Delsarte–Yudin and Cohn–Woo three-point bounds for 12 axes on ℝP² with the logarithmic repulsion −ln r

N = 12 undirected axes in ℝ³ act as classical particles. Two at an angle θ have the distance r = sin θ. The energy E sums −ln r over all 66 pairs, and E₀ is its minimum.

Bounds are rounded outwards (lower ones down, upper ones up). The percentages that pairs and triples leave or close come from the printed bounds.

With t = cos²θ, a pair has f(t) = −½ ln(1 − t). The zonal polynomials of ℝP² are P₁ = (3t − 1)/2, P₂ = (35t² − 30t + 3)/8, P₃ = (231t³ − 315t² + 105t − 5)/16, P₄ = (6435t⁴ − 12012t³ + 6930t² − 1260t + 35)/128, … By the addition theorem, each structure factor S_k = 1 + (1/6) Σ_pairs P_k(t) is a sum of squares. For h = Σ c_k P_k,
E = 72 c₀ − 6 h(1) + Σ_pairs (f − h) + 6 Σ_(k≥1) c_k S_k,
so E₀ ≥ 72 c₀ − 6 h(1) if h ≤ f and c₁, c₂, … ≥ 0.

Where should h touch f? The uniform moments are ⟨t^j⟩ = 1/3, 1/5, 1/7, 1/9, … If S₁ to S_m vanished, a particle's 11 partners would have Σ t^j = 12⟨t^j⟩ − 1 = 3, 7/5, 5/7, 1/3, … up to j = m. Rule m, the Gauss or Radau quadrature for these sums, puts w partners at each root t of a polynomial. As f's derivatives are nonnegative, its Hermite interpolant there is an h ≤ f. Each has c_k ≥ 0, and proves E₀ ≥ 6 Σ w f. The last column is the rule's own 1 + Σ w P_(m+1)(t), which no real configuration can make negative. All entries are calculated from the unrounded t and w.
m | polynomial | t (w) | f(t) | lower bound | S_(m+1)
1 | 11t − 3 | 3/11 (11) | 0.1592 | 10.50 | −2.5
2 | t(15t − 7) | 0 (4.57), 7/15 (6.43) | 0, 0.3143 | 12.123 | −0.88
3 | 35t² − 20t + 1 | 0.055 (5.81), 0.516 (5.19) | 0.02848, 0.3629 | 12.2933 | 1.8
At m = 4, the rule has a root outside (0, 1). Rule 3 has S₅ = 3.0, S₆ = −1.5, S₇ = 1.4, S₈ = 1.1, S₉ = 2.1. Imposing S_k ≥ 0 up to k = 16 gives 12.3053.

For an explicit h of degree 3, round the nodes to 0.1, 0.1, 0.5, 0.5 (doubled where h is tangent). Calculated unrounded and shown to 6 decimals, f's divided differences are
order 0: 0.05268, 0.05268, 0.346574, 0.346574
order 1: 0.555556, 0.734733, 1
order 2: 0.447944, 0.663167
order 3: 0.538056
h = 0.05268 + 0.555556(t − 0.1) + 0.447944(t − 0.1)² + 0.538056(t − 0.1)²(t − 0.5)
= −0.001086 + 0.525153t + 0.071306t² + 0.538056t³
= 0.265091 + 0.647065 P₁ + 0.184004 P₂ + 0.037268 P₃.
Here f − h = (t − 0.1)²(t − 0.5)² f⁽⁴⁾(ξ)/24 ≥ 0, h(1) = 1.133428 and E₀ ≥ 12.285.

Could real particles follow rule 3? Call its shells A, B. The polynomials ℓ_a = Σ ℓ_ak P_k that are 1 on shell a and 0 on the others are 0.3966 − 1.4471 P₁, 0.6034 + 1.4471 P₁. Sums of their products would be uniform averages, so a pair in shell c, at t, would carry 12 Σ ℓ_ak ℓ_bk P_k(t)/n_k − ℓ_a(1)δ_bc − ℓ_b(1)δ_ac triangles with the other sides a and b, where n_k = 1, 5 counts harmonics. The table uses the unrounded t and ℓ.
ab on c | Gram determinant (best signs) | count
AA on A | 0.86 | 1.893
AB on A | 0.453 | 2.917
BB on A | 0.155 | 2.273
AA on B | 0.453 | 3.265
AB on B | 0.155 | 2.545
BB on B | 0.193 | 1.645
The counts aren't all integers.

For three distinct particles x, y, z let u = x·y, v = x·z, p = y·z − uv and q = (1 − u²)(1 − v²). The zonal polynomials of the azimuths about x become Q₀ = 1, Q₁ = p, Q₂ = 2p² − q, Q₃ = 4p³ − 3pq, Q₄ = 8p⁴ − 8p²q + q², Q₅ = 16p⁵ − 20p³q + 5pq², … Averaged over triples, for i, j of the parity of k, M_k[i, j] = 10⟨u^i v^j Q_k⟩ + ⟨u^(i+j) (1 − u²)^k⟩ is positive semidefinite, by the same addition theorem, and the Gram determinant requires q ≥ p². A semidefinite program adds this up to total degree D, and interval arithmetic verifies its bound.
D | moments | nearest shells t (w) with w > 0.06, uncertified | lower bound | seconds
12 | 33 | 0.01 (2.2), 0.05 (1.8), 0.16 (2.1), 0.53 (4.9) | no gain | 0.8
16 | 63 | 0.004 (2.5), 0.1 (3), 0.33 (0.9), 0.51 (3.3), 0.59 (1.2) | 12.3194 | 1.0
20 | 107 | …, 0.04 (2.2), 0.2 (1.7), 0.38 (1.2), 0.54 (3.7), 0.63 (0.2) | 12.3266 | 5.6
24 | 168 | 0.005 (1.4), 0.03 (2.6), 0.16 (1.5), 0.32 (1.4), 0.54 (4.2) | 12.3308 | 46
At D = 24 the partners aren't all resolved into sharp shells. Each t is a group's mean, and the rms spread about the means is 0.03.

The best of 1000 numerical descents has, numerically, the point group Oh and the same distances around every particle. Its pairs lie at t = 0.015 (×24), 0.236 (×12), 0.259 (×6), 0.535 (×12), 0.569 (×12), where f = 0.007586, 0.1346, 0.1501, 0.3826, 0.4213 (at the unrounded t). Its verified energy gives 12.3308 ≤ E₀ ≤ 12.3451. Random positions average 20.252, so the correlation energy (the amount that the upper bound saves) is 7.907. Pairs alone leave 0.50% of the correlation energy. Triples close 0% of that at D = 12, 35.4% at D = 16, 53.5% at D = 20 and 64.1% at D = 24, leaving 0.18%.

At D = 20 the gain over pairs (uncertified) falls to 54% without M₁, 44% without M₂, 63% without M₃, 74% without M₄ and 83% without M₅. It stays above 95% without any one of q ≥ p² and M₀. These tests don't cover the other constraints. At D = 24, S₁ to S₇ are 0, 0.0014, 0.013, 2.2, 1.5, 0.55, 0.38 in the relaxed optimum (where 0 means under 10⁻⁴) and 0, 1.0×10⁻⁵, 0.066, 2.1, 1.2, 1.2, 0.034 in the trial. On the trial, the certificate's slack comes from M₆ (51%), M₅ (23%), M₃ (7%), penalized triangles (7%) and smaller terms (12%). No pair's slack can exceed the gap, so interval bounds on it show that a ground state has every r ≥ 0.3.